Raising a lower bound with batches of operators: 8 electrons in 6 orbitals of the triplet [CH]SC

The triplet C₂H₄S (SMILES [CH]SC, with its heavy atoms numbered from the left). Bond lengths in Å: C1–H4 1.07. We keep 8 electrons in 6 atom-centred combinations of ROHF/cc-pVDZ orbitals of the triplet, and freeze the other 24. They are 1 = sp(C1→H4), 2 = s(H4), 3 = sp(S), 4 = p(S), 5 = sp(C1), 6 = p(C1).

Let a_p and b_p remove an up and a down electron from orbital p, and E_pq = a_p†a_q + b_p†b_q. Then H = Σ h_pq E_pq + ½ Σ (pq|rs) (E_pq E_rs − δ_qr E_ps) is defined by these rounded integrals, with h_pq = h_qp and (pq|rs) = (qp|rs) = (rs|pq). Any others are set to zero. That can drop small repulsion integrals, apart from their mean field, which we add to h. With that and the rounding, this H is only a model of the active space. Energies are in millihartree.
h11 = −3152, h22 = −2391, h33 = −2954, h44 = −2658, h55 = −2865, h66 = −2839, h12 = −426, h13 = 23, h14 = −46, h15 = 10, h16 = 3, h23 = −4, h24 = 19, h25 = 17, h26 = 2, h34 = −5, h35 = 79, h36 = 56, h45 = 86, h46 = −33, h56 = 11
(11|11) = 827, (11|22) = 510, (11|33) = 233, (11|44) = 259, (11|55) = 558, (11|66) = 568, (22|22) = 798, (22|33) = 185, (22|44) = 202, (22|55) = 346, (22|66) = 362, (33|33) = 587, (33|44) = 459, (33|55) = 242, (33|66) = 250, (44|44) = 477, (44|55) = 270, (44|66) = 273, (55|55) = 609, (55|66) = 496, (66|66) = 535
(12|12) = 14, (14|14) = 3, (15|15) = 52, (16|16) = 69, (25|25) = 10, (26|26) = 6, (34|34) = 82, (35|35) = 4, (36|36) = 2, (45|45) = 5, (46|46) = 2, (56|56) = 39
(11|12) = 8, (11|14) = −20, (11|15) = −12, (11|16) = 5, (11|23) = −8, (11|25) = −5, (11|34) = 6, (11|35) = −3, (11|45) = −3, (22|12) = 20, (22|14) = −11, (22|15) = −11, (22|16) = 3, (22|23) = −13, (22|25) = −41, (22|26) = 7, (22|34) = 11, (22|45) = −6, (22|56) = 3, (33|12) = −2, (33|13) = −2, (33|14) = −2, (33|15) = −16, (33|23) = 6, (33|24) = 3, (33|25) = 4, (33|26) = −2, (33|34) = 2, (33|35) = 2, (33|36) = 4, (33|45) = 3, (33|46) = −2, (33|56) = 2, (44|12) = −3, (44|13) = −3, (44|14) = 2, (44|15) = −19, (44|16) = 4, (44|23) = 2, (44|24) = 2, (44|25) = 5, (44|34) = −8, (44|35) = −8, (44|45) = −2, (55|12) = −12, (55|13) = 3, (55|14) = −3, (55|15) = 18, (55|16) = 6, (55|23) = −5, (55|25) = 22, (55|26) = −4, (55|34) = −2, (55|35) = −8, (55|36) = −2, (55|45) = 4, (55|56) = −9, (66|12) = −6, (66|14) = −5, (66|15) = −5, (66|16) = −8, (66|23) = −5, (66|25) = 10, (66|26) = −4, (66|35) = −8, (66|36) = −3, (66|45) = −2, (66|56) = −11
(12|25) = −5, (12|34) = 2, (13|15) = 3, (13|34) = −3, (14|34) = −3, (15|16) = 4, (15|34) = −3, (15|35) = 2, (15|45) = 5, (16|26) = 5, (16|36) = −2, (16|56) = 20, (24|34) = 2, (25|34) = −3, (25|45) = 2, (25|56) = −2, (26|56) = 3, (34|35) = 4, (34|36) = −2, (34|45) = −8, (34|56) = 2, (36|56) = −2, (45|56) = −2

E₀ is the lowest energy of this finite-basis H for 8 electrons with total spin 1. ⟨H⟩ is linear in the moments γ_pq = ⟨E_pq⟩ and Γ(pq|rs) = ⟨E_pq E_rs⟩ − δ_qr γ_ps, the spin-free one- and two-electron reduced density matrices (RDMs). As H is real, we can take the state to be real, with γ_pq = γ_qp and Γ(pq|rs) = Γ(rs|pq) = Γ(qp|sr). Minimizing ⟨H⟩ over all values of the moments that meet a chosen set of necessary conditions is a semidefinite program, and gives a lower bound (the variational 2-RDM method, or bootstrap).

Our operators are the excitations E_pq, the triplet excitations M_pq = √6 b_p†a_q, the singlet pairs S_pq = b_q a_p + b_p a_q, the triplet pairs T_pq = √6 a_q a_p, the hole pairs S† and T†, and c_p = √2 a_p and c†. The square roots only clear fractions. Averaging a state over all directions of its spin leaves γ and Γ unchanged, so we always do so, for trial states too. Then γ and Γ determine the averages of our operators' products.

The N-representability conditions that we impose are:
- Sum rules, two for the number of electrons and one for the total spin: Σ γ_pp = 8, Σ_r Γ(pq|rr) = 7γ_pq and Σ Γ(pq|qp) = −20.
- Box bounds: 0 ≤ γ_pp ≤ 2, 0 ≤ Γ(pp|qq) ≤ 4, and any other γ is within ±1 and Γ within ±2.
- ⟨A†A⟩ ≥ 0 for each single operator A above.
- The square O†O has ⟨O†O⟩ ≥ 0 for every real combination O of the operators in a chosen basis, so that their moment matrix ⟨A†B⟩ is positive semidefinite. It has a block for each type of operator, and the constant 1 counts as type E. Complete blocks give the P (S, T), Q (S†, T†) and G (E, M) conditions.

This H is small enough to diagonalize, so we do that first. To make a trial state, we take the main kets of the exact lowest state, and optimize and round their amplitudes. This trial state, which we don't normalize, gives an upper bound. In its kets, pq creates the singlet pair a_p†b_q† + a_q†b_p†, pp creates a_p†b_p†, and a lone p creates a_p†.
ψ = 100|12 33 44 5 6⟩ + 96|11 33 44 5 6⟩ + 69|22 33 44 5 6⟩ + 31|12 33 55 4 6⟩ + 28|11 33 55 4 6⟩ + 24|22 33 55 4 6⟩ − 18|11 33 44 2 6⟩ − 16|11 24 33 5 6⟩ + 13|12 33 66 4 5⟩ + 12|11 33 66 4 5⟩ + 12|14 22 33 5 6⟩ + 11|22 33 44 1 6⟩ + 10|12 44 55 3 6⟩ − 10|12 44 66 3 5⟩ + 10|22 33 66 4 5⟩ + 9|11 44 55 3 6⟩ − 9|11 44 66 3 5⟩ + 8|22 44 55 3 6⟩ − 8|22 44 66 3 5⟩ − 7|16 33 44 2 5⟩ − 7|33 44 55 2 6⟩ − 6|11 25 33 4 6⟩ − 5|33 44 55 1 6⟩ − 4|11 33 44 2 5⟩ − 4|11 33 55 2 6⟩ + 4|15 22 33 4 6⟩ + 3|11 23 44 5 6⟩ − 3|11 55 66 3 4⟩ − 3|12 55 66 3 4⟩ − 3|13 22 44 5 6⟩ + 3|22 33 44 1 5⟩ + 3|22 33 55 1 6⟩ − 3|22 55 66 3 4⟩ − 2|11 22 33 4 6⟩ − 2|11 24 55 3 6⟩ − 2|11 25 44 3 6⟩ + 2|11 33 66 2 4⟩ − 2|11 33 66 2 5⟩ + 2|14 22 55 3 6⟩ − 2|22 33 66 1 4⟩ − 2|33 44 66 1 5⟩ − 2|33 44 66 2 5⟩ − 2|33 46 55 1 2⟩ + |11 22 33 5 6⟩ − |11 33 55 2 4⟩ − |11 34 55 2 6⟩ − |11 44 66 2 3⟩ + |11 45 66 2 3⟩ + |22 33 66 1 5⟩ + |22 34 55 1 6⟩ + |22 44 56 1 3⟩
Its energy is U ≈ −14006.158, and its correlation energy, counted from the determinant of its most occupied natural orbitals, is 14.9. The orbitals hold 1.14, 0.89, 1.98, 1.88, 1.09 and 1.02 electrons. By the gap we mean U minus the lower bound, and by a gain or loss a rise or fall of the lower bound. We also solve with complete blocks beforehand, and use that bound and E₀ to judge our progress and decide when to stop.

We start from 61 operators, and add 20 by a quick search that, after each solve, takes the candidate with the highest estimated gain per operator. That gives this basis:
Complete blocks: c, c†
Block E: all but E13, E16, E23, E24, E25, E26, E46, E53, E56 and E64
Block M: M11, M12, M21, M22, M33, M36, M44, M45, M54, M55, M63, M66
Block S: S11, S12, S22, S33, S36, S44, S45, S55, S66
Block S†: all but S13†, S14†, S23†, S24†, S34†, S35† and S46†
Block T: T12, T36, T45
Block T†: T12†, T34†, T36†, T45†
The bound is then −14030.38.

For a large molecule, one solve for each operator is too slow, so here we add batches of up to 8. A candidate is an operator or small group that would give its block a negative eigenvalue at the minimizer, and its square is that of the lowest eigenvector. In each round we shortlist up to 80 candidates, by cheap estimates that use ψ. Choices are made before rounding, and ties or very near ties are broken arbitrarily. Gains, losses and computed bounds follow from the rounded gaps, so a very small gain or loss shows as zero. Moments, matrix entries, weights and other diagnostics are each rounded from unrounded values, so they can disagree in the last digits, or show as zero when small. Numbers are computed in floating point unless they are called proved. Proved bounds are rounded outwards, and the windows between them come from the printed numbers, as do percentages. By the minimizer we mean the optimal moments, taken near their analytic centre if they aren't unique.

If a square averages to −v at the minimizer, forcing it up to zero should raise the bound by about kv²/2, where k is its stiffness. A new operator often gains more than that, since it allows other squares too. One extra solve gives the stiffness of every square: 1/k = gᵀ(∇²Φ)⁻¹g, where g is the gradient of that average with respect to the independent moments, and Φ = −μ Σ log det is the interior-point solver's barrier, summed over the blocks and scalar inequalities, at the central path's point with μ = gap/200.

Candidates can overlap, if they push the minimizer the same way. With C_ij = g_iᵀ(∇²Φ)⁻¹g_j, the overlap of two is C_ij/√(C_ii C_jj), and a batch's joint estimate is the maximum of w·v − wᵀCw/2 over weights w ≥ 0. We fill batches in several ways: by violation per operator, by estimate per operator, by whatever adds most to the joint estimate per operator, and by estimate within each of the two most promising blocks, if that gives a full batch that is new. To offset the factors √6, we divide the violations in blocks M, T and T† by 3 before comparing them. We then solve again for each batch and keep the best. The gains of single candidates and pairs are shown only for comparison, and the pairs are mostly those with the lowest and highest overlaps.

The dual solution is a certificate: it writes ⟨H⟩ as the bound plus nonnegative terms, such as weighted squares. A term's slack is its value in ψ, so the slacks add up to the gap and show where the bound, or ψ, falls short. In a tight certificate, an operator's square can therefore have a large weight only if the operator nearly annihilates ψ. A certificate's split into squares isn't unique, so squares that we quote in different places can come from different splits.

Round 1. The gap is 24.22.
Terms with most slack, taking at most one from each block: the square of E66 + 0.94 E11 + 0.62 E61 − 2.83 + … with weight 39 has 4.0; the square of M12 − 0.45 M44 − 0.43 M11 − 0.35 M33 + … with weight 44 has 2.6; the square of c4† − 0.58 c3† + 0.29 c6† − 0.26 c5† + … with weight 129 has 1.6.
The candidates in any of the batches:
add | lowest eigenvector of the enlarged matrix | eigenvalue −v | eigenvector's square in ψ | k | kv²/2 | gain
E26 | 0.5 E45 − 0.4 E34 + 0.3 E26 + 0.3 E41 + … | −0.082 | 0.080 | 43 | 0.14 | 0.97
E46 | 0.7 E46 + 0.3 E12 + 0.3 E21 − 0.3 E45 + … | −0.39 | 0.034 | 0.075 | 0.01 | 2.73
E56 | 0.7 E56 − 0.3 E54 − 0.3 E45 − 0.2 E55 + … | −0.27 | 0.033 | 3.3 | 0.12 | 4.11
E64 | 0.5 E66 − 0.5 E64 + 0.3 E61 − 0.2 E65 + … | −0.29 | 0.081 | 0.13 | 0.01 | 0.38
M15 | 0.6 M22 − 0.5 M21 + 0.3 M33 − 0.2 M15 + … | −0.057 | 0.051 | 470 | 0.76 | 1.29
M24 | 0.8 M22 + 0.5 M11 + 0.3 M12 + 0.1 M24 + … | −0.044 | 0.051 | 190 | 0.18 | 0.53
M25 | 0.6 M22 − 0.5 M21 + 0.3 M44 + 0.2 M25 + … | −0.062 | 0.058 | 430 | 0.83 | 1.54
M31 | 0.7 M31 − 0.4 M12 − 0.3 M11 − 0.3 M22 + … | −0.33 | 0.040 | 17 | 0.93 | 1.18
M32 | 0.7 M32 + 0.4 M21 + 0.4 M11 + 0.2 M22 + … | −0.41 | 0.031 | 3.9 | 0.33 | 1.01
M35 | 0.7 M35 − 0.4 M11 − 0.3 M21 − 0.3 M22 + … | −0.30 | 0.016 | 16 | 0.72 | 0.97
M42 | 0.6 M42 + 0.5 M21 + 0.5 M11 + 0.3 M12 + … | −0.20 | 0.040 | 20 | 0.40 | 0.86
M53 | 0.5 M33 + 0.5 M22 + 0.5 M11 − 0.2 M53 + … | −0.065 | 0.056 | 150 | 0.32 | 0.51
S16 | 0.6 S11 + 0.5 S66 + 0.4 S16 − 0.4 S22 + … | −0.047 | 0.13 | 130 | 0.14 | 0.14
S46 | 0.7 S66 − 0.5 S46 + 0.3 S55 + 0.2 S45 + … | −0.26 | 0.10 | 0.035 | <0.01 | 0.00
S56 | 0.7 S56 − 0.5 S55 − 0.4 S45 − 0.2 S66 + … | −0.090 | 0.087 | 97 | 0.39 | 0.49
S13† | 0.7 S13† − 0.5 S22† + 0.3 S11† + 0.2 S25† + … | −0.30 | 0.011 | 34 | 1.5 | 2.01
S14† | 0.7 S14† + 0.4 S55† − 0.3 S22† − 0.3 S36† + … | −0.23 | 0.005 | 0.21 | 0.01 | 0.99
S23† | 0.7 S23† + 0.5 S11† − 0.4 S22† + 0.2 S15† + … | −0.25 | 0.004 | 51 | 1.6 | 2.06
S46† | 0.7 S46† − 0.4 S55† + 0.3 S11† + 0.3 S25† + … | −0.40 | 0.004 | 0.21 | 0.02 | 0.43
T13† | 0.7 T13† + 0.7 T12† + 0.3 T36† + 0.2 T45† + … | −0.17 | 0.018 | 51 | 0.74 | 0.71
T14† | 0.7 T12† + 0.5 T14† + 0.5 T36† + 0.2 T45† + … | −0.11 | 0.025 | 0.26 | <0.01 | 0.99
T15† | 0.9 T12† − 0.3 T34† + 0.2 T36† + 0.1 T15† + … | −0.013 | 0.012 | 11 | <0.01 | 0.28
T16† | 0.7 T12† + 0.6 T36† − 0.2 T34† − 0.09 T16† + … | −0.011 | 0.025 | 69 | <0.01 | 0.08
T23† | 0.7 T12† + 0.7 T23† + 0.3 T36† + 0.05 T45† + … | −0.16 | 0.026 | 70 | 0.90 | 0.80
T26† | 0.7 T12† + 0.6 T36† + 0.4 T34† + 0.09 T26† + … | −0.012 | 0.011 | 15 | <0.01 | 0.08
T35† | 0.7 T35† + 0.6 T45† + 0.4 T36† − 0.1 T12† + … | −0.055 | 0.0075 | 2.6 | <0.01 | 0.49
T56† | 0.8 T45† + 0.4 T36† − 0.3 T56† + 0.3 T34† + … | −0.17 | 0.057 | 100 | 1.4 | 1.85
Some pairs of them:
one | other | overlap | gain from both
M25 | M31 | −0.03 | 2.73
M31 | T23† | 0.93 | 1.26
M35 | M53 | 0.88 | 1.35
S14† | T14† | −0.74 | 1.75
The batches:
filled by | candidates | sum of estimates | joint estimate | gain
most violated | S46†; E46; S13†; E64; E56; S46; S23†; S14† | 3.27 | 2.1 | 12.43
highest estimates | S23†; T56†; S13†; M31; T23†; M25; M15; M35 | 8.64 | 5.0 | 6.85
best joint estimate | S23†; T56†; M35; M25; S16; S56; M42; E26 | 5.62 | 6.8 | 7.46
block M only | M31; M25; M15; M35; M42; M53; M32; M24 | 4.47 | 3.9 | 7.94
block T† only | T56†; T23†; T13†; T16†; T35†; T14†; T26†; T15† | 3.04 | 2.4 | 6.92
We keep E46, E56, E64, S46, S13†, S14†, S23† and S46†.

Round 2. The gap is 11.79.
The off-diagonal moments that lower the minimizer's energy most, relative to ψ, are γ46 = 0.150 (0.121 in ψ; coefficient −66 in ⟨H⟩, counting every term with this moment), Γ(16|61) = −0.668 (−0.642 in ψ; coefficient 69 in ⟨H⟩), γ14 = 0.138 (0.120 in ψ; coefficient −92 in ⟨H⟩) and γ35 = −0.100 (−0.091 in ψ; coefficient 158 in ⟨H⟩).
The candidates in any of the batches:
add | eigenvector | −v | in ψ | k | kv²/2 | gain
E13, E23 | 0.5 E13 + 0.4 E23 − 0.4 E41 + 0.4 E51 + … | −0.075 | 0.0092 | 0.31 | <0.01 | 1.10
E16 | 0.4 E42 − 0.4 E51 − 0.3 E56 − 0.3 E16 + … | −0.032 | 0.017 | 560 | 0.29 | 0.91
E24 | 0.5 E14 + 0.5 E24 − 0.4 E31 + 0.3 E62 + … | −0.075 | 0.011 | 0.36 | <0.01 | 0.67
E25 | 0.5 E15 + 0.5 E25 − 0.3 E61 + 0.3 E31 + … | −0.069 | 0.0073 | 0.19 | <0.01 | 1.06
M14 | 0.6 M11 − 0.6 M12 + 0.3 M22 − 0.1 M14 + … | −0.015 | 0.032 | 3200 | 0.36 | 0.74
M15, M24 | 0.6 M22 − 0.5 M21 + 0.4 M11 − 0.4 M12 + … | −0.081 | 0.016 | 590 | 1.9 | 2.44
M25 | 0.6 M21 − 0.5 M22 − 0.4 M44 − 0.1 M25 + … | −0.032 | 0.043 | 1400 | 0.72 | 0.88
M31 | 0.6 M31 + 0.6 M12 − 0.3 M44 − 0.3 M11 + … | −0.019 | 0.031 | 450 | 0.08 | 0.21
M42 | 0.7 M12 + 0.6 M22 + 0.3 M42 + 0.2 M11 + … | −0.020 | 0.015 | 920 | 0.18 | 0.39
M51 | 0.8 M12 + 0.4 M21 − 0.3 M44 + 0.07 M51 + … | −0.0060 | 0.021 | 9200 | 0.17 | 0.24
M53 | 0.7 M33 + 0.4 M11 + 0.3 M22 − 0.08 M53 + … | −0.012 | 0.027 | 3300 | 0.24 | 0.46
M64 | 0.7 M44 − 0.5 M12 − 0.4 M21 + 0.1 M64 + … | −0.021 | 0.023 | 4500 | 1.0 | 1.02
S56 | 0.6 S56 − 0.5 S12 + 0.4 S22 + 0.3 S11 + … | −0.044 | 0.012 | 91 | 0.09 | 0.12
S24† | 0.7 S24† + 0.6 S14† − 0.2 S45† + 0.2 S36† + … | −0.026 | 0.0015 | 1900 | 0.64 | 1.53
S34† | 0.7 S34† − 0.4 S12† − 0.4 S11† − 0.2 S26† + … | −0.12 | 0.003 | 0.13 | <0.01 | 0.94
S35† | 0.7 S35† + 0.6 S11† + 0.3 S12† + 0.1 S15† + … | −0.095 | 0.0027 | 0.11 | <0.01 | 0.55
T14† | 0.8 T12† − 0.5 T34† + 0.3 T14† − 0.2 T36† + … | −0.019 | 0.0057 | 1500 | 0.27 | 0.41
T15† | 0.6 T12† − 0.5 T34† − 0.5 T36† + 0.1 T15† + … | −0.016 | 0.0042 | 1800 | 0.23 | 0.32
T24† | T12† − 0.3 T24† − 0.08 T45† − 0.06 T34† + … | −0.015 | 0.0066 | 2300 | 0.26 | 0.46
Some pairs of them:
one | other | overlap | gain from both
E13, E23 | E25 | −0.36 | 2.00
E13, E23 | S34† | 0.93 | 1.59
E24 | S34† | 0.94 | 1.34
M14 | T15† | 0.05 | 0.92
The batches:
filled by | candidates | sum of estimates | joint estimate | gain
most violated | S34†; S35†; E24; E25; S56; E13, E23; E16 | 0.38 | 0.30 | 3.43
highest estimates | M64; M15, M24; M25; S24†; M14; E16; T14† | 5.18 | 3.3 | 4.86
best joint estimate | M64; M15, M24; E16; T24†; M31; T15†; M53 | 4.00 | 3.5 | 5.31
block M only | M64; M15, M24; M25; M14; M53; M42; M51 | 4.57 | 2.9 | 3.87
We keep E16, M15, M24, M31, M53, M64, T15† and T24†.

Round 3. The gap is 6.48.
Terms with most slack: the square of M11 − 0.89 M12 + 0.45 M21 + 0.44 M33 + … with weight 73 has 1.0; the square of E11 − 0.45 E12 + 0.33 E21 − 1.07 + … with weight 125 has 0.7.
Off the diagonal, the energy is lowered most by Γ(16|61) = −0.68 (−0.64 in ψ; coefficient 69 in ⟨H⟩), Γ(15|51) = −0.659 (−0.633 in ψ; coefficient 52 in ⟨H⟩), γ36 = −0.107 (−0.097 in ψ; coefficient 112 in ⟨H⟩) and Γ(22|25) = −0.001 (−0.014 in ψ; coefficient −82 in ⟨H⟩).
The candidates in any of the batches:
add | eigenvector | −v | in ψ | k | kv²/2 | gain
E24 | 0.4 E35 + 0.4 E34 − 0.4 E31 + 0.4 E24 + … | −0.013 | 0.0061 | 0.10 | <0.01 | 0.15
E25 | 0.5 E15 + 0.4 E25 + 0.3 E34 − 0.3 E36 + … | −0.019 | 0.0054 | 0.18 | <0.01 | 0.16
E26 | 0.6 E16 + 0.4 E26 + 0.3 E52 − 0.3 E51 + … | −0.012 | 0.0071 | 730 | 0.05 | 0.14
E53 | 0.5 E52 − 0.5 E51 + 0.4 E43 − 0.3 E53 + … | −0.024 | 0.0072 | 0.19 | <0.01 | 0.22
M16 | 0.5 M22 + 0.5 M33 − 0.4 M21 + 0.06 M16 + … | −0.0051 | 0.010 | 8500 | 0.11 | 0.25
M26 | 0.5 M22 + 0.5 M33 − 0.4 M21 − 0.06 M26 + … | −0.0055 | 0.010 | 7400 | 0.11 | 0.27
M32 | 0.7 M32 − 0.4 M45 − 0.4 M31 + 0.3 M22 + … | −0.031 | 0.012 | 0.057 | <0.01 | 0.09
M34 | 0.6 M34 + 0.5 M44 − 0.4 M31 − 0.2 M54 + … | −0.0064 | 0.0076 | 1300 | 0.03 | 0.06
M46 | 0.5 M36 − 0.4 M21 − 0.4 M12 − 0.2 M46 + … | −0.0035 | 0.0063 | 3900 | 0.02 | 0.07
M51 | 0.6 M12 + 0.5 M44 − 0.4 M31 + 0.09 M51 + … | −0.0044 | 0.0077 | 2400 | 0.02 | 0.06
M61 | 0.7 M31 − 0.4 M44 + 0.4 M11 − 0.08 M61 + … | −0.0059 | 0.0094 | 3400 | 0.06 | 0.06
M62 | 0.7 M31 + 0.4 M22 + 0.4 M11 − 0.1 M62 + … | −0.0070 | 0.010 | 2400 | 0.06 | 0.06
M65 | 0.6 M45 + 0.5 M12 + 0.3 M22 + 0.1 M65 + … | −0.011 | 0.0063 | 1700 | 0.10 | 0.24
S24 | 0.7 S22 − 0.6 S12 + 0.3 S55 + 0.06 S24 + … | −0.0016 | 0.0048 | 24000 | 0.03 | 0.05
S56 | 0.5 S22 − 0.5 S12 − 0.5 S56 + 0.3 S55 + … | −0.010 | 0.0040 | 250 | 0.01 | 0.02
S24† | 0.6 S24† + 0.4 S11† − 0.3 S22† − 0.3 S25† + … | −0.0092 | 0.00091 | 2800 | 0.12 | 0.21
S34† | 0.7 S34† + 0.4 S25† − 0.3 S12† + 0.3 S15† + … | −0.044 | 0.0039 | 0.035 | <0.01 | 0.33
S35† | 0.7 S35† + 0.5 S11† + 0.3 S23† − 0.2 S22† + … | −0.030 | 0.0019 | 0.031 | <0.01 | 0.18
T13† | 0.5 T13† − 0.5 T34† + 0.4 T12† − 0.3 T36† + … | −0.0080 | 0.0019 | 3100 | 0.10 | 0.17
T26† | 0.7 T36† − 0.6 T45† + 0.3 T24† + 0.07 T26† + … | −0.0031 | 0.00073 | 3400 | 0.02 | 0.03
T56† | 0.6 T45† + 0.6 T36† − 0.5 T34† − 0.2 T56† + … | −0.0044 | 0.00086 | 3100 | 0.03 | 0.06
Some pairs of them:
one | other | overlap | gain from both
E24 | S34† | 1.00 | 0.45
E25 | E53 | −0.67 | 0.41
M16 | M26 | 0.93 | 0.28
M65 | T13† | 0.11 | 0.39
The batches:
filled by | candidates | sum of estimates | joint estimate | gain
most violated | S34†; S35†; E53; E25; E24; E26; M32; S56 | 0.06 | 0.06 | 1.11
highest estimates | S24†; M26; M16; M65; T13†; M61; M62; E26 | 0.71 | 0.53 | 0.98
best joint estimate | S24†; T13†; M26; M65; M51; S24; T56†; T26† | 0.53 | 0.66 | 1.16
block M only | M26; M16; M65; M61; M62; M34; M51; M46 | 0.51 | 0.33 | 0.85
We keep M26, M51, M65, S24, S24†, T13†, T26† and T56†.

Round 4. The gap is 5.32.
The candidates in any of the batches:
add | eigenvector | −v | in ψ | k | kv²/2 | gain
E24 | 0.5 E35 + 0.5 E34 + 0.4 E14 + 0.4 E24 + … | −0.016 | 0.0061 | 0.066 | <0.01 | 0.27
E25 | 0.5 E15 + 0.5 E36 + 0.4 E25 − 0.3 E32 + … | −0.020 | 0.0047 | 0.20 | <0.01 | 0.18
E26 | 0.5 E16 + 0.5 E26 + 0.4 E52 − 0.3 E51 + … | −0.0081 | 0.0082 | 470 | 0.02 | 0.09
E53 | 0.5 E52 − 0.5 E51 + 0.4 E43 − 0.3 E53 + … | −0.011 | 0.0056 | 0.19 | <0.01 | 0.06
M13 | 0.8 M12 + 0.3 M44 + 0.3 M33 − 0.05 M13 + … | −0.0012 | 0.0067 | 13000 | 0.01 | 0.02
M14, M35 | 0.8 M35 − 0.4 M14 − 0.4 M24 − 0.3 M31 + … | −0.043 | 0.016 | 0.044 | <0.01 | 0.17
M34 | 0.6 M34 + 0.4 M44 + 0.4 M12 − 0.3 M33 + … | −0.0026 | 0.0049 | 2800 | 0.01 | 0.04
M41 | 0.6 M31 + 0.5 M41 + 0.3 M22 + 0.2 M33 + … | −0.0071 | 0.0041 | 3300 | 0.08 | 0.09
M46 | 0.8 M36 − 0.3 M44 − 0.3 M12 − 0.3 M46 + … | −0.0049 | 0.0026 | 4500 | 0.05 | 0.07
M52 | 0.5 M12 − 0.4 M21 + 0.4 M52 + 0.4 M22 + … | −0.014 | 0.010 | 270 | 0.03 | 0.10
M56 | 0.8 M36 − 0.3 M44 − 0.3 M12 − 0.09 M56 + … | −0.0049 | 0.0029 | 4300 | 0.05 | 0.07
M61 | 0.8 M31 − 0.3 M44 + 0.2 M21 − 0.09 M61 + … | −0.0085 | 0.0040 | 2400 | 0.09 | 0.08
M62 | 0.8 M31 − 0.3 M44 + 0.2 M11 − 0.1 M62 + … | −0.0077 | 0.0048 | 2200 | 0.07 | 0.05
S13 | 0.7 S22 − 0.6 S12 + 0.2 S55 − 0.023 S13 + … | −0.00052 | 0.0046 | 44000 | 0.01 | 0.02
S14 | 0.7 S22 − 0.6 S12 + 0.2 S55 − 0.1 S14 + … | −0.00064 | 0.0044 | 18000 | <0.01 | 0.01
S15, S25 | 0.6 S22 + 0.5 S15 − 0.4 S25 − 0.4 S11 + … | −0.012 | 0.0059 | 790 | 0.06 | 0.07
S23 | 0.7 S22 − 0.6 S12 + 0.3 S55 − 0.05 S23 + … | −0.0021 | 0.0053 | 20000 | 0.04 | 0.06
S26 | 0.7 S22 − 0.6 S12 + 0.3 S55 + 0.003 S26 + … | −0.0000033 | 0.0045 | 55000 | <0.01 | 0.00
S35 | 0.6 S22 − 0.5 S12 + 0.4 S55 + 0.09 S35 + … | −0.0059 | 0.0035 | 0.21 | <0.01 | 0.00
S56 | 0.6 S22 − 0.5 S12 − 0.5 S56 + 0.3 S55 + … | −0.0056 | 0.0031 | 290 | <0.01 | 0.01
S34† | 0.7 S34† + 0.4 S15† + 0.4 S25† + 0.2 S24† + … | −0.046 | 0.0036 | 0.027 | <0.01 | 0.24
S35† | 0.7 S35† + 0.3 S23† + 0.3 S16† + 0.3 S26† + … | −0.027 | 0.0019 | 0.022 | <0.01 | 0.12
T14† | 0.6 T14† − 0.5 T12† + 0.4 T24† − 0.4 T34† + … | −0.0039 | 0.0022 | 2500 | 0.02 | 0.04
Some pairs of them:
one | other | overlap | gain from both
E24 | S34† | 0.96 | 0.39
E25 | S35 | −0.94 | 0.31
M61 | M62 | 0.97 | 0.10
S14 | S23 | 0.39 | 0.07
The batches:
filled by | candidates | sum of estimates | joint estimate | gain
most violated | S34†; S35†; E25; E24; E53; E26; M14, M35 | 0.02 | 0.02 | 1.08
highest estimates | M61; M41; M62; M46; M56; S23; S15, S25 | 0.44 | 0.29 | 0.53
best joint estimate | M61; S23; M46; M41; M52; E26; T14†; S56 | 0.33 | 0.29 | 0.73
block M only | M61; M41; M62; M46; M56; M52; M13; M34 | 0.39 | 0.22 | 0.63
block S only | S23; S15, S25; S13; S56; S14; S35; S26 | 0.11 | 0.10 | 0.37
We keep E24, E25, E26, E53, M14, M35, S34† and S35†.

Round 5. The gap is 4.24.
Slack in each block or other part of the certificate, leaving out any that rounds to zero: E 1.72, M 1.49, S 0.14, S† 0.77, T† 0.12.
The candidates in any of the batches:
add | eigenvector | −v | in ψ | k | kv²/2 | gain
E13 | 0.5 E22 − 0.4 E33 + 0.4 E43 + 0.09 E13 + … | −0.0015 | 0.0025 | 47000 | 0.05 | 0.11
E23 | 0.6 E22 − 0.4 E33 + 0.3 E43 − 0.07 E23 + … | −0.0013 | 0.0016 | 61000 | 0.05 | 0.13
M13 | 0.8 M12 − 0.3 M45 + 0.3 M21 − 0.04 M13 + … | −0.00092 | 0.0054 | 21000 | 0.01 | 0.02
M25 | 0.7 M21 + 0.4 M12 − 0.3 M45 − 0.1 M25 + … | −0.0018 | 0.0051 | 17000 | 0.03 | 0.07
M32 | 0.6 M32 − 0.5 M31 − 0.4 M12 + 0.3 M45 + … | −0.0030 | 0.0028 | 5400 | 0.02 | 0.02
M41, M61 | 0.7 M41 + 0.5 M11 + 0.2 M21 + 0.2 M44 + … | −0.0045 | 0.0035 | 5100 | 0.05 | 0.08
M42 | 0.5 M42 + 0.5 M22 + 0.4 M31 + 0.3 M11 + … | −0.0036 | 0.0049 | 5100 | 0.03 | 0.04
M46 | 0.7 M36 − 0.3 M11 − 0.3 M22 − 0.2 M46 + … | −0.0034 | 0.0033 | 6300 | 0.04 | 0.05
M56 | 0.8 M36 − 0.3 M22 − 0.3 M12 − 0.08 M56 + … | −0.0022 | 0.0030 | 9000 | 0.02 | 0.03
S23 | 0.7 S22 − 0.6 S12 + 0.2 S55 − 0.04 S23 + … | −0.0013 | 0.0037 | 39000 | 0.03 | 0.04
S35 | 0.7 S22 − 0.5 S12 + 0.4 S55 + 0.09 S35 + … | −0.0053 | 0.0030 | 4900 | 0.07 | 0.10
S56 | 0.7 S22 − 0.5 S12 − 0.3 S56 + 0.3 S55 + … | −0.0014 | 0.0027 | 780 | <0.01 | 0.00
T14† | 0.6 T14† + 0.6 T12† + 0.4 T45† − 0.3 T34† + … | −0.0024 | 0.0016 | 8400 | 0.02 | 0.04
T25† | 0.7 T24† − 0.5 T12† + 0.3 T13† − 0.2 T25† + … | −0.0022 | 0.0014 | 12000 | 0.03 | 0.03
T35† | 0.9 T35† + 0.2 T24† − 0.2 T45† − 0.1 T12† + … | −0.0040 | 0.00092 | 9700 | 0.08 | 0.12
T46† | 0.6 T34† + 0.6 T46† − 0.5 T36† − 0.2 T45† + … | −0.00083 | 0.00068 | 18000 | 0.01 | 0.02
Some pairs of them:
one | other | overlap | gain from both
E13 | E23 | 0.87 | 0.15
E13 | S56 | −0.10 | 0.11
E23 | T14† | −0.05 | 0.16
M46 | M56 | 0.81 | 0.06
The batches:
filled by | candidates | sum of estimates | joint estimate | gain
most violated | S35; E13; S56; T35†; E23; S23; M42; M46 | 0.35 | 0.20 | 0.41
highest estimates | T35†; S35; E23; E13; M46; M42; S23; M25 | 0.38 | 0.22 | 0.51
best joint estimate | T35†; S35; M25; M46; T14†; T25†; T46†; M13 | 0.29 | 0.25 | 0.54
block M only | M46; M42; M25; M41, M61; M32; M56; M13 | 0.20 | 0.15 | 0.47
We keep M13, M25, M46, S35, T14†, T25†, T35† and T46†.

With 40 operators added, the bound is −14009.86 and the gap is 3.70. We stop here, because little is left to gain in this way.

To judge what completing one block would gain, we can add up kv²/2 over the negative eigenvectors that it would have at the last minimizer:
block | lowest eigenvalue | Σ kv²/2 | gain
E | −0.00058 | 0.02 | 0.06
M | −0.0045 | 0.15 | 0.35
S | −0.0027 | 0.04 | 0.12
T | 0.0001 | 0 | 0.00
T† | −0.0019 | 0.03 | 0.07
Completing every block, which gives all of P, Q and G, would leave a gap of 3.19. Adding the T1 and T2 conditions as well, ⟨O†O + OO†⟩ ≥ 0 for every cubic O, would leave 0.882.

Call an orbital full if it holds over 1.5 electrons in ψ, empty if under 0.5, and otherwise half-full. This is what the bound loses when a whole class of operators is taken out of the basis, leaving aside the constant and any linear operators:
block | takes electrons from | puts them into | operators | loss
E | half-full | half-full | 16 | 32.3
E | full | half-full | 6 | 2.98
E | half-full | full | 8 | 1.18
E | full | full | 4 | 0.31
M | half-full | half-full | 11 | 3.47
M | full | half-full | 7 | 1.98
M | half-full | full | 5 | 0.32
M | full | full | 2 | 0.15
S | half-full, half-full | – | 5 | 2.13
S | full, half-full | – | 5 | 0.47
S | full, full | – | 2 | 0.08
S† | – | half-full, half-full | 10 | 7.62
S† | – | full, half-full | 8 | 0.69
S† | – | full, full | 3 | 0.95
T | half-full, half-full | – | 1 | 0.00
T | full, half-full | – | 2 | 0.00
T† | – | half-full, half-full | 5 | 0.20
T† | – | full, half-full | 7 | 0.43
T† | – | full, full | 1 | 0.45

The sum-of-squares certificate for the conditions that we chose, rounded to rational numbers and verified in exact arithmetic, proves E₀ ≥ −14009.87. These are some of its main squares:
weight | operator | slack
209 | E22 − 0.42 E55 − 0.38 E66 + 0.37 E12 + … | 0.22
141 | E11 − 0.48 E12 + 0.33 E21 − 0.98 + … | 0.21
92 | M12 + 0.5 M22 − 0.48 M11 − 0.27 M21 + … | 0.52
69 | M21 − 0.66 M22 + 0.31 M11 − 0.2 M36 + … | 0.55
15 | S22 − 0.85 S12 + 0.45 S55 + 0.33 S66 + … | 0.07
14 | M11 + 0.97 M22 + 0.83 M44 + 0.79 M33 + … | 0.31
To see why E22 and E55 go together, note that E22|12 33 44 5 6⟩ = E55|12 33 44 5 6⟩. So this ket of ψ is annihilated by E22 − E55. Its square averages to 0.55 in ψ, against 1.2 for E22 alone.
The operator E11 − 1.1 E12 takes an electron from the antibonding combination of sp(C1→H4) and s(H4), φ1 − 1.1φ2 (where φ_p is orbital p), which holds only 0.05 electrons. So its square averages to only 0.085 in ψ, against 1.7 for E11 alone.
The operator M12 + 0.9 M22 puts an electron into the bonding combination of sp(C1→H4) and s(H4), φ1 + 0.9φ2, which already holds 1.98 electrons. So its square averages to only 0.073 in ψ, against 0.91 for M12 alone.

With the trial state, we have proved −14009.87 ≤ E₀ ≤ −14006.15, a window of 3.72, or 25% of ψ's correlation energy. Our earlier diagonalization gave E₀ ≈ −14006.96, so the lower bound is off by 2.91 and the upper by 0.81.